Testing whether energies add for a particle on the 4-sphere

A particle on the unit 4-sphere has H = −∇² + V with V = −6 cos²θ + 4 cos⁴θ (ħ²/2m = 1), where θ is the angle from a pole. E₀ is its lowest energy. The ground state has no node, so work among functions of θ alone. Here ∇²ψ = ψ″ + 3ψ′ cot θ, with weight sin³θ. With c = cos θ ∈ [−1, 1], V = 4c⁴ − 6c². Let e₁ and e₂ be the corresponding energies with V replaced by V₁ = −6c² and by V₂ = 4c⁴. Prove or refute the claim E₀ ≥ e₁ + e₂.

Bounds are rounded outwards (lower ones down, upper ones up). Percentages and bounds on e₁ + e₂ come from the rounded numbers as printed.

Adding the two Hamiltonians counts the kinetic energy twice, so the claim is not automatic. For real W(θ), integrating ‖ψ′ + Wψ‖² by parts gives H = A†A + U, with A = d/dθ + W and U = V + div W − W², where div W = W′ + 3W cot θ. As A†A ≥ 0, H ≥ inf U, and a number lies under U if the difference can be written with no negative term.

For V₁. Take ψ = 1 + c², so that ψ′ = −2c sin θ. Averaging over the normalized measure, ⟨cⁿ⁺²⟩/⟨cⁿ⟩ = (n + 1)/(n + 5) and odd moments vanish, so ⟨c²⟩ = 1/5, ⟨c⁴⟩ = 3/35 and ⟨c⁶⟩ = 1/21. Then
  norm = ⟨c⁴ + 2c² + 1⟩ = 3/35 + 2/5 + 1 = 52/35
  kinetic = ⟨−4c⁴ + 4c²⟩ = −12/35 + 4/5 = 16/35
  potential = ⟨−6c⁶ − 12c⁴ − 6c²⟩ = −2/7 − 36/35 − 6/5 = −88/35
and e₁ ≤ (16/35 − 88/35)/(52/35) = −18/13 < −1.38.

For V₂. Take ψ = 1 − c²/4, so that ψ′ = (c/2) sin θ. Averaging over the normalized measure, ⟨cⁿ⁺²⟩/⟨cⁿ⟩ = (n + 1)/(n + 5) and odd moments vanish, so ⟨c²⟩ = 1/5, ⟨c⁴⟩ = 3/35, ⟨c⁶⟩ = 1/21 and ⟨c⁸⟩ = 1/33. Then
  norm = ⟨c⁴/16 − c²/2 + 1⟩ = 3/560 − 1/10 + 1 = 507/560
  kinetic = ⟨−c⁴/4 + c²/4⟩ = −3/140 + 1/20 = 1/35
  potential = ⟨c⁸/4 − 2c⁶ + 4c⁴⟩ = 1/132 − 2/21 + 12/35 = 393/1540
and e₂ ≤ (1/35 + 393/1540)/(507/560) = 1748/5577 < 0.32.

For V. With W = (bc³ + ac) sin θ, U = b²c⁸ + (2ab − b²)c⁶ + (a² − 2ab + 7b + 4)c⁴ + (−a² + 5a − 3b − 6)c² − a, and inf U is largest near a = 0.902 and b = −0.635. For W = (9c/10 − 3c³/5) sin θ,
  div W = −21c⁴/5 + 63c²/10 − 9/10 and W² = −9c⁸/25 + 36c⁶/25 − 189c⁴/100 + 81c²/100
  U = 9c⁸/25 − 36c⁶/25 + 169c⁴/100 − 51c²/100 − 9/10
  U + 24/25 = (9/25)(c⁴ − 2c² + 3/8)² + c²(3/100 − c²/50) + 3/320 ≥ 0
so E₀ ≥ −24/25 = −0.96.

So e₁ + e₂ ≤ −1.06 < −0.96 ≤ E₀, and the claim is true here. Numerically (uncertified) e₁ ≈ −1.393, e₂ ≈ 0.312 and E₀ ≈ −0.912, so the sum is off by 13% of the zero-point energy (1.34).